Order of two Bloch levels at Γ in a hexagonal lattice with space group P6̄c2

A particle in the infinite continuum has H = −∇² + V, with

V = −0.1 C₁ + 0.1 C₂ − 0.1 C₃
C₁ = sin x − sin y − sin(x − y)
C₂ = cos 2z
C₃ = [sin(2x − y) − sin(x − 2y) − sin(x + y)] sin z

The coordinates are the phases bᵢ·r of the cell's reciprocal basis, so ∇² = ∂x² + ∂x∂y + ∂y² + 0.25∂z², with energies in units of ħ²b₁²/2m. Reciprocal vectors G = (h, j, l) have integer entries, and |G|² = h² + hj + j² + 0.25l².

At Bloch vector k = (0, 0, 0), sector A is odd under (x, y, z) → (−y, −x, z + π) and (x, x − y, −z). Sector B is odd under (−x + y, y, z + π) and (−x + y, −x, −z + π). Bound their lowest levels, E_A and E_B, and Δ = E_B − E_A.

Bounds are rounded outwards (lower ones down, upper ones up), and each term in a sum's upper bound is rounded up. Percentages and bounds on Δ come from the printed numbers.

Term by term V ≥ −(0.1×3 + 0.1×1 + 0.1×3) = −0.7, and subdividing the cell proves V ≥ v = −0.392.

Sector A has symmetrized waves of kinetic energy 0.25, 1.25, 1.25, …, of which five are needed.

function | kinetic energy t | mean square
f₁ = sin z | 0.25 | 1/2
f₂ = [sin x − sin y − sin(x − y)] sin z | 1.25 | 3/4
f₃ = sin 3z | 2.25 | 1/2
f₄ = sin(2x − y) − sin(x − 2y) − sin(x + y) | 3 | 3/2
f₅ = [sin(2x − y) − sin(x − 2y) − sin(x + y)] cos 2z | 4 | 3/4

C₁f₁ = f₂
C₂f₁ = −(1/2) f₁ + (1/2) f₃
C₃f₁ = (1/2) f₄ − (1/2) f₅
Vf₁ = −0.05 f₁ − 0.1 f₂ + 0.05 f₃ − 0.05 f₄ + 0.05 f₅

So f₁ has energy θ = 0.25 − 0.05 = 0.2, and squared couplings (after normalization) w₂ = 0.1²×(3/2) = 0.015, w₃ = 0.05² = 0.0025, w₄ = 0.05²×3 = 0.0075 and w₅ = 0.05²×(3/2) = 0.00375. Orthogonal to f₁, H ≥ t + v ≥ 1.25 − 0.392 = 0.858. By the Schur complement, any E below 0.858 with Σ w/(t + v − E) ≤ θ − E is a lower bound. At E = 0.172 the sum is 0.015/0.686 + 0.0025/1.686 + 0.0075/2.436 + 0.00375/3.436 ≤ 0.0219 + 0.0015 + 0.0031 + 0.0011 = 0.0276, and θ − E = 0.028, so E_A ≥ 0.172. Temple's inequality, with variance Σw = 0.02875 and the second level at least 0.858, gives 0.2 − 0.02875/0.658 ≥ 0.156. V averages −0.05 in f₂, so f₁ + u f₂ has energy (0.2 − 0.3 u + 1.8 u²)/(1 + 1.5 u²), and u = 0.099 gives E_A ≤ 0.186.

Sector B starts at t = 0.25, 1.25, 1.25, …, of which four are needed.

function | t | mean square
g₁ = cos z | 0.25 | 1/2
g₂ = [sin x − sin y − sin(x − y)] cos z | 1.25 | 3/4
g₃ = cos 3z | 2.25 | 1/2
g₄ = [sin(2x − y) − sin(x − 2y) − sin(x + y)] sin 2z | 4 | 3/4

C₁g₁ = g₂
C₂g₁ = (1/2) g₁ + (1/2) g₃
C₃g₁ = (1/2) g₄
Vg₁ = 0.05 g₁ − 0.1 g₂ + 0.05 g₃ − 0.05 g₄

Here θ = 0.25 + 0.05 = 0.3, and w₂ = 0.1²×(3/2) = 0.015, w₃ = 0.05² = 0.0025 and w₄ = 0.05²×(3/2) = 0.00375. E must stay below 1.25 − 0.392 = 0.858. At E = 0.271 the sum is 0.015/0.587 + 0.0025/1.587 + 0.00375/3.337 ≤ 0.0256 + 0.0016 + 0.0012 = 0.0284, and θ − E = 0.029, so E_B ≥ 0.271. Temple's inequality, with variance Σw = 0.02125, gives 0.3 − 0.02125/0.558 ≥ 0.261. V averages 0.05 in g₂, so g₁ + u g₂ has energy (0.3 − 0.3 u + 1.95 u²)/(1 + 1.5 u²), and u = 0.099 gives E_B ≤ 0.286.

So far 0.085 ≤ Δ ≤ 0.114, which already puts A lower. Now let P project on a sector's n functions of least kinetic energy, listed above or not. Ritz's upper bound ignores the rest. Schur's lower bound keeps the couplings to them, but lowers V to −0.392 among them. Aronszajn's lowers W = V + 0.392 ≥ 0 to WP(PWP)⁻¹PW, and also bounds the second level, which Temple's inequality needs.

sector | n | Ritz (upper) | Schur | Aronszajn | Temple | (upper − best lower)/splitting | time
A | 1 | 0.200 | 0.172 | 0.174 | 0.156 | 25% | 4 ms
A | 3 | 0.1851 | 0.1794 | 0.1795 | 0.1700 | 5.5% | 4 ms
A | 8 | 0.1813 | 0.1799 | 0.1799 | 0.1765 | 1.4% | 4 ms
A | 18 | 0.1801038 | 0.1800981 | 0.1800981 | 0.1800554 | 0.0056% | 3 ms
A | 42 | 0.18009840 | 0.18009837 | 0.18009837 | 0.18009815 | 2.9×10⁻⁵% | 7 ms
B | 1 | 0.300 | 0.271 | 0.273 | 0.261 | 26% | 3 ms
B | 3 | 0.2851 | 0.2823 | 0.2823 | 0.2781 | 2.7% | 3 ms
B | 7 | 0.2838 | 0.2825 | 0.2825 | 0.2794 | 1.3% | 3 ms
B | 19 | 0.2826966 | 0.2826920 | 0.2826921 | 0.2826606 | 0.0044% | 3 ms
B | 42 | 0.28269233 | 0.28269231 | 0.28269231 | 0.28269211 | 1.9×10⁻⁵% | 5 ms

Hence 0.10259391 ≤ Δ ≤ 0.10259396, and A is lower. Among all the levels at this k (uncertified), E_A is band 2 and E_B is band 3.

First-order perturbation theory gives Δ = 0.1. Second order gives 0.2 − 0.015/1 − 0.0025/2 − 0.0075/2.75 − 0.00375/3.75 ≈ 0.1800227 for A, which is provably too low, by about 0.074% of |Δ|. For B it gives 0.3 − 0.015/1 − 0.0025/2 − 0.00375/3.75 ≈ 0.2827500, which is provably too high, by about 0.056% of |Δ|.

Against E_B ≈ 0.282692, at n = 7 the Ritz value, 0.283746, is 0.001054 too high and the Schur bound, 0.282570, is 0.000122 too low. The omitted part of the state has mean kinetic energy 4.01 and mean potential −0.01 (uncertified), where the bound assumes −0.392. Giving every omitted function the least of their kinetic energies, 4, makes the Schur bound 0.282566, which changes its error by under 5%. Using the floor −0.7 instead makes the Schur bound 0.282450, which multiplies its error by 2.0.